A bound from hypervirial identities for a sextic potential in three dimensions

(a) A particle in three dimensions has H = −∇² + V with V = r⁶/2 + 2r⁴ − 4r² (ħ²/2m = 1). E₀ is its lowest energy with angular momentum ℓ = 1. Bound E₀ from below using only the relations between the moments of an eigenstate.
(b) As in (a), with ℓ = 3.

Bounds are rounded outwards (lower ones down, upper ones up). Gaps and percentages come from the rounded numbers as printed.

(a) Writing ψ = rYf(r), with Y a spherical harmonic, makes f a radial function in 5 dimensions, with ∇²f = f″ + 4f′/r and weight r⁴.

In an eigenstate the commutator of H with rⁿ⁺¹ d/dr averages to zero. Eliminating f′² by the equation of motion leaves E⟨rⁿ⟩ = ⟨rⁿV + rⁿ⁺¹V′/(2n + 2)⟩ − (n(n − 3)(n + 3)/(4(n + 1)))⟨rⁿ⁻²⟩. A combination of these reads E⟨w⟩ = ⟨wU⟩, and if its weight w(r) is positive then E ≥ inf U.

Here
  n = 2: E⟨r²⟩ = ⟨r⁸ + 10r⁶/3 − 16r⁴/3 + 5/6⟩
The weight w = r² gives wU = r⁸ + 10r⁶/3 − 16r⁴/3 + 5/6, and
  r²(U + 3/4) = r⁸ + 10r⁶/3 − 16r⁴/3 + 3r²/4 + 5/6 = (r² − 3/4)²(r⁴ + 29r²/6 + 65/48) + r²/16 + 55/768 ≥ 0
so E₀ ≥ −3/4 = −0.75.

Add
  n = 4: E⟨r⁴⟩ = ⟨4r¹⁰/5 + 14r⁸/5 − 24r⁶/5 − 7r²/5⟩
  n = 6: E⟨r⁶⟩ = ⟨5r¹²/7 + 18r¹⁰/7 − 32r⁸/7 − 81r⁴/14⟩
The weight w = r⁶ − 15r⁴/4 + 15r²/4 = r²(r² − 15/8)² + 15r²/64 gives wU = 5r¹²/7 − 3r¹⁰/7 − 317r⁸/28 + 61r⁶/2 − 361r⁴/14 + 21r²/4 + 25/8, and
  r²(4r⁴ − 15r² + 15)(U − 3/2) = 20r¹²/7 − 12r¹⁰/7 − 317r⁸/7 + 116r⁶ − 1129r⁴/14 − 3r²/2 + 25/2 = (r² − 3/4)²[(r² − 2)²(20r⁴/7 + 14r² + 43/28) + r²/7 + 667/64] + 2(r² − 5/4)² + 199r²/896 + 411/7168 ≥ 0
so E₀ ≥ 3/2 = 1.5.

Upper bound. The mean energy of any trial state is at least E₀. The state f = e^(−ar²/2) has ⟨rⁿ⁺²⟩/⟨rⁿ⟩ = (n + 5)/(2a), and kinetic energy 5a/2. So ⟨H⟩ = 5a/2 + 315/(16a³) + 35/(2a²) − 10/a, which has a minimum near a = 2.42, and a = 5/2 gives E₀ ≤ 25/4 + 63/50 + 14/5 − 4 = 631/100 = 6.31.

A more flexible state does better. Take f = (1 + 2r²)φ with φ = e^(−7r²/4), so that f′/φ = r/2 − 7r³. Averaging over the normalized φ², ⟨rⁿ⁺²⟩/⟨rⁿ⟩ = (n + 5)/7, so ⟨r²⟩ = 5/7, ⟨r⁴⟩ = 5/7, ⟨r⁶⟩ = 45/49, ⟨r⁸⟩ = 495/343 and ⟨r¹⁰⟩ = 6435/2401. Then
  norm = ⟨4r⁴ + 4r² + 1⟩ = 20/7 + 20/7 + 1 = 47/7
  kinetic = ⟨49r⁶ − 7r⁴ + r²/4⟩ = 45 − 5 + 5/28 = 1125/28
  potential = ⟨2r¹⁰ + 10r⁸ − 15r⁶/2 − 14r⁴ − 4r²⟩ = 12870/2401 + 4950/343 − 675/98 − 10 − 20/7 = 225/4802
and E₀ ≤ (1125/28 + 225/4802)/(47/7) < 5.992.

So 1.500 ≤ E₀ ≤ 5.992, a gap of 59% of the height above the bottom of the well (7.60). Numerically (uncertified) E₀ ≈ 5.9374. On the same scale the lower bounds −0.750 and 1.500 miss it by 88% and 58%, and the upper bounds 6.310 and 5.992 by 4.9% and 0.72%.

(b) Writing ψ = r³Yf(r), with Y a spherical harmonic, makes f a radial function in 9 dimensions, with ∇²f = f″ + 8f′/r and weight r⁸.

Eliminating f′² by the equation of motion leaves E⟨rⁿ⟩ = ⟨rⁿV + rⁿ⁺¹V′/(2n + 2)⟩ − (n(n − 7)(n + 7)/(4(n + 1)))⟨rⁿ⁻²⟩.

Here
  n = 2: E⟨r²⟩ = ⟨r⁸ + 10r⁶/3 − 16r⁴/3 + 15/2⟩
The weight w = r² gives wU = r⁸ + 10r⁶/3 − 16r⁴/3 + 15/2, and
  r²(U − 6) = r⁸ + 10r⁶/3 − 16r⁴/3 − 6r² + 15/2 = (r² − 1)²(r⁴ + 16r²/3 + 7/9) + (32/9)(r² − 11/8)² ≥ 0
so E₀ ≥ 6.

Upper bound. Take f = φ = r^(3/2) e^(−2r²), so that f′/φ = 3/(2r) − 4r. Averaging over the normalized φ², ⟨rⁿ⁺²⟩/⟨rⁿ⟩ = (n + 12)/8, so ⟨1/r²⟩ = 4/5, ⟨r²⟩ = 3/2, ⟨r⁴⟩ = 21/8 and ⟨r⁶⟩ = 21/4. Then
  kinetic = ⟨16r² − 12 + 9/(4r²)⟩ = 24 − 12 + 9/5 = 69/5
  potential = ⟨r⁶/2 + 2r⁴ − 4r²⟩ = 21/8 + 21/4 − 6 = 15/8
and E₀ ≤ 69/5 + 15/8 = 627/40 < 15.68.

So 6.00 ≤ E₀ ≤ 15.68, a gap of 56% of the height above the bottom of the well (17.2). Numerically (uncertified) E₀ ≈ 15.558. On the same scale the lower bound misses it by 56%, and the upper by 0.71%.